At which order in the interaction does each density-matrix bound fail? Nitrososilylene (HSiNO), (6e, 6o)

The model geometry is planar Cs, with these bond lengths in Å: Si–N 1.68; N–O 1.16; Si–H 1.43. Angles: Si–N–O 180°, H–Si–N 91°. H is the Coulomb Hamiltonian of 6 electrons in the 6 active orbitals of a ¹A′ CASSCF/cc-pVDZ solution, with 12 inner orbitals (10 a′, 2 a″) kept full. The orbitals listed are the canonical Hartree–Fock orbitals of this H. This finite model is defined by its integrals in double precision, and its lower bounds say nothing about the continuum.

Orbitals (Cs labels; main atomic weights):
1 (a′): in-plane π(N–O); O 2p 49%, N 2p 42%
2 (a′): σ(Si–H); H 1s 44%, Si 3p 42%
3 (a″): π(Si–N); N 2p 70%, Si 3p 25%
4 (a′): in-plane π*(N–O); N 2p 52%, O 2p 37%
5 (a″): π*(Si–N); Si 3p 63%, N 2p 22%, non-valence 10%
6 (a′): σ*(Si–H); Si 3p 44%, H 1s 34%

The determinant Φ with occupations |222000⟩ lies at −418.6829 hartree. E is H's lowest singlet eigenvalue, in millihartree (mEh) from there, and −E will be called the correlation energy. Now let F be Φ's Fock operator and H(λ) = F + λ(H − F), with integrals again in double precision. E(λ) is its lowest singlet eigenvalue minus ⟨Φ|H(λ)|Φ⟩. How do the lower bounds on E(λ)/λ² depend on λ?

Energy bounds are rounded outwards (lower ones down, upper ones up). The gaps and percentages that follow come from the printed numbers.

⟨H⟩ is linear in the one- and two-electron density matrices (the moments), so its minimum under conditions that every state obeys is a lower bound, here certified in interval arithmetic. The minimizing moments are called the optimum. With annihilators a, occupations n = a†a and their total N, ⟨B†B⟩ ≥ 0 for any linear combination B of monomials aa (D), a†a† (Q) or a†a (G). For aaa (T1) or a†aa (T2), the three-electron terms cancel in ⟨B†B + BB†⟩ ≥ 0. The moments are spin-invariant, and obey the sum rules ⟨X(N − 6)⟩ = ⟨XS_z⟩ = 0 for X = 1 or a†a.

The orbital energies are −650, −476, −429, 145, 231, 584 mEh. As λ → 0, E/λ² tends to the MP2 energy. In it, moving electrons i,j → a,b gives −c(x² + y² − xy)/Δ, with the repulsion integrals x = (i,a|j,b) and y = (i,b|j,a), the rise Δ in orbital energies, and c = 1, 2 or 4 orderings of the indices. The largest terms are:
1,1 → 4,4: (1,4|1,4) = 165, so −165²/1590 = −17.1
3,3 → 5,5: (3,5|3,5) = 135, so −135²/1320 = −13.8
2,2 → 6,6: (2,6|2,6) = 100, so −100²/2120 = −4.7
1,3 → 4,5: (1,4|3,5) = 44 and (1,5|3,4) = 6, so −4×(44² + 6² − 44×6)/1455 = −4.7
1,2 → 4,4: (1,4|2,4) = −46, so −2×46²/1416 = −3.0
2,2 → 4,4: (2,4|2,4) = 53, so −53²/1242 = −2.3
1,2 → 4,6: (1,4|2,6) = −31 and (1,6|2,4) = −20, so −4×(31² + 20² − 31×20)/1855 = −1.6
From unrounded integrals, all terms add up to −53.79 (uncertified).

Bounds on E/λ², from above by the numerically exact full-CI state Ψ, with each gap as a share of that correlation energy. Pauli caps each spin orbital at one electron, and – was not solved.
λ | weight of Φ | upper | D+Pauli | DQ | DG | DQG | DQG+T1 | DQG+T1+T2
1/32 | 0.99997 | −54.414 | −23530 (43143%) | −156.7 (188%) | −58.79 (8.0%) | −57.58 (5.8%) | −54.737 (0.59%) | –
1/16 | 0.99986 | −55.051 | −12123 (21921%) | −157.0 (185%) | −59.48 (8.0%) | −58.25 (5.8%) | −55.373 (0.58%) | –
1/8 | 0.9994 | −56.3766 | −6424 (11295%) | −157.8 (180%) | −60.94 (8.1%) | −59.65 (5.8%) | −56.699 (0.57%) | −56.3769 (0.00053%)
1/4 | 0.9973 | −59.2514 | −3574 (5932%) | −160.4 (171%) | −64.14 (8.3%) | −62.73 (5.9%) | −59.593 (0.58%) | −59.2535 (0.0035%)
1/2 | 0.9866 | −66.0965 | −2125 (3115%) | −170.1 (157%) | −72.01 (8.9%) | −70.13 (6.1%) | −66.588 (0.74%) | −66.1150 (0.028%)
1 | 0.907 | −86.683 | −1331 (1435%) | −299 (245%) | −98.44 (14%) | −92.92 (7.2%) | −88.345 (1.9%) | −86.944 (0.30%)
2 | 0.074 | −183.26 | −930 (407%) | −700 (282%) | −208.9 (14%) | −198.90 (8.5%) | −187.42 (2.3%) | −185.37 (1.2%)
−1/2 | 0.9936 | −45.6467 | −2315 (4972%) | −159.1 (249%) | −49.71 (8.9%) | −48.80 (6.9%) | −46.095 (0.98%) | −45.6533 (0.014%)
−1 | 0.980 | −39.9383 | −1435 (3493%) | −169.7 (325%) | −44.45 (11%) | −43.39 (8.6%) | −40.604 (1.7%) | −39.9738 (0.089%)
seconds at λ = 1 | – | – | 0.02 | 0.03 | 0.04 | 0.05 | 0.09 | 0.5

If a gap in E goes as λᵖ, then doubling λ multiplies the gap in E/λ² by 2ᵖ⁻².
conditions | λ | p
D+Pauli | 1/32 to 1/16 | 2 + log₂(12067.949/23475.586) = 1.0
DQ | 1/32 to 1/16 | 2 + log₂(101.949/102.286) = 2.0
DG | 1/32 to 1/16 | 2 + log₂(4.429/4.376) = 2.0
DQG | 1/32 to 1/16 | 2 + log₂(3.199/3.166) = 2.0
DQG+T1 | 1/32 to 1/16 | 2 + log₂(0.322/0.323) = 2.0
DQG+T1+T2 | 1/4 to 1/2 | 2 + log₂(0.0185/0.0021) = 5.1
To judge by these couplings: D+Pauli fails already at first order; DQ, DG, DQG and DQG+T1 get the second-order (MP2) term wrong; DQG+T1+T2 has an error that falls much faster than λ².

An eigenvalue is the least value of a condition's mean square over B with coefficients of norm 1. These are uncertified, like the moments below (– if above −10⁻⁵).
λ | 1/8 | 1/4 | 1/2 | 1 | 2 | −1/2 | −1
G at the DQ optimum | −0.0074 | −0.031 | −0.13 | −1.3 | −2.0 | −0.097 | −0.36
T1 at the DQG optimum | −0.00006 | −0.00027 | −0.0013 | −0.0093 | −0.10 | −0.00084 | −0.0025
T2 at the DQG optimum | −0.00011 | −0.00049 | −0.0024 | −0.013 | −0.12 | −0.0015 | −0.0049

At λ = 1/4, the DQ optimum violates G, for example on orbital 3 [π(Si–N)]. For B = a†₃↑a₃↓, B†B = (1−n₃↑)n₃↓ = n₃↓ − n₃↑n₃↓ has the mean 0.0002 in Ψ, but −0.0016 in that optimum.

At λ = 1/4, the DQG optimum violates T1, for example on orbitals 1 [in-plane π(N–O)], 3 [π(Si–N)], 4 [in-plane π*(N–O)] and 5 [π*(Si–N)]. Take B₁ = a₄↓a₃↑a₁↑ and B₂ = a₅↑a₃↓a₃↑ (braces are anticommutators).
rounded mean of | Ψ | DQG
{B₁†, B₁} = n₁↑n₃↑n₄↓ + (1−n₁↑)(1−n₃↑)(1−n₄↓) = 1 − n₁↑ − n₃↑ − n₄↓ + n₁↑n₃↑ + n₁↑n₄↓ + n₃↑n₄↓ | 0.00039 | 0.00009
{B₂†, B₂} = n₃↑n₃↓n₅↑ + (1−n₃↑)(1−n₃↓)(1−n₅↑) | 0.00002 | 0.00001
{B₁†, B₂} = −[n₃↑ + (1−n₃↑)]a†₁↑a†₄↓a₅↑a₃↓ = −a†₁↑a†₄↓a₅↑a₃↓ | −0.00003 | −0.00014
In the last column the cross term's size exceeds the Cauchy–Schwarz limit √(0.00009×0.00001) = 0.00003. For B = B₁ + B₂, ⟨B†B + BB†⟩ = 0.00009 + 0.00001 − 2×0.00014 = −0.00018, against 0.00035 in Ψ.

At λ = 1/4, the DQG optimum violates T2, for example on orbitals 1 [in-plane π(N–O)], 3 [π(Si–N)], 4 [in-plane π*(N–O)] and 5 [π*(Si–N)]. Take B₁ = a†₃↓a₃↑a₁↑ and B₂ = a†₄↓a₅↑a₃↑.
rounded mean of | Ψ | DQG
{B₁†, B₁} = n₁↑n₃↑(1−n₃↓) + (1−n₁↑)(1−n₃↑)n₃↓ = n₃↓ + n₁↑n₃↑ − n₁↑n₃↓ − n₃↑n₃↓ | 0.00014 | 0.00011
{B₂†, B₂} = n₃↑(1−n₄↓)n₅↑ + (1−n₃↑)n₄↓(1−n₅↑) | 0.00002 | −0.00002
{B₁†, B₂} = −[n₃↑ + (1−n₃↑)]a†₁↑a†₄↓a₅↑a₃↓ = −a†₁↑a†₄↓a₅↑a₃↓ | −0.00003 | −0.00014
The last column's −0.00002 for B₂ is already impossible, and the cross term makes it worse. For B = B₁ + B₂, ⟨B†B + BB†⟩ = 0.00011 − 0.00002 − 2×0.00014 = −0.00019, against 0.00010 in Ψ.

At λ = 2, the DQ optimum violates G, for example on orbitals 4 [in-plane π*(N–O)] and 5 [π*(Si–N)]. For B = a†₄↑a₅↑, B†B = (1−n₄↑)n₅↑ = n₅↑ − n₄↑n₅↑ has the mean 0.112 in Ψ, but −0.328 in that optimum.

At λ = −1, the DG optimum violates Q, for example on orbitals 1 [in-plane π(N–O)], 2 [σ(Si–H)] and 4 [in-plane π*(N–O)]. Take B₁ = a†₄↑a†₄↓, B₂ = a†₂↑a†₂↓ and B₃ = a†₁↑a†₁↓.
rounded mean of | Ψ | DG
B₁†B₁ = (1−n₄↑)(1−n₄↓) = 1 − n₄↑ − n₄↓ + n₄↑n₄↓ | 0.9877 | 0.9876
B₂†B₂ = (1−n₂↑)(1−n₂↓) = 1 − n₂↑ − n₂↓ + n₂↑n₂↓ | 0.0036 | 0.0055
B₃†B₃ = (1−n₁↑)(1−n₁↓) = 1 − n₁↑ − n₁↓ + n₁↑n₁↓ | 0.0057 | 0.0052
B₁†B₂ = a₄↓a₄↑a†₂↑a†₂↓ = a†₂↑a†₂↓a₄↓a₄↑ | 0.0424 | 0.0549
B₁†B₃ = a₄↓a₄↑a†₁↑a†₁↓ = a†₁↑a†₁↓a₄↓a₄↑ | 0.0720 | 0.0762
B₂†B₃ = a₂↓a₂↑a†₁↑a†₁↓ = a†₁↑a†₁↓a₂↓a₂↑ | 0.0031 | −0.0001
For B = B₁ − 5B₂ − 7B₃, the last column gives ⟨B†B⟩ = 0.9876 + 25×0.0055 + 49×0.0052 − 10×0.0549 − 14×0.0762 − 70×0.0001 = −0.2429, against 0.1420 in Ψ.

The DQ gap is 18 times the DG gap with repulsion (λ = 1), and 29 times it with attraction (λ = −1).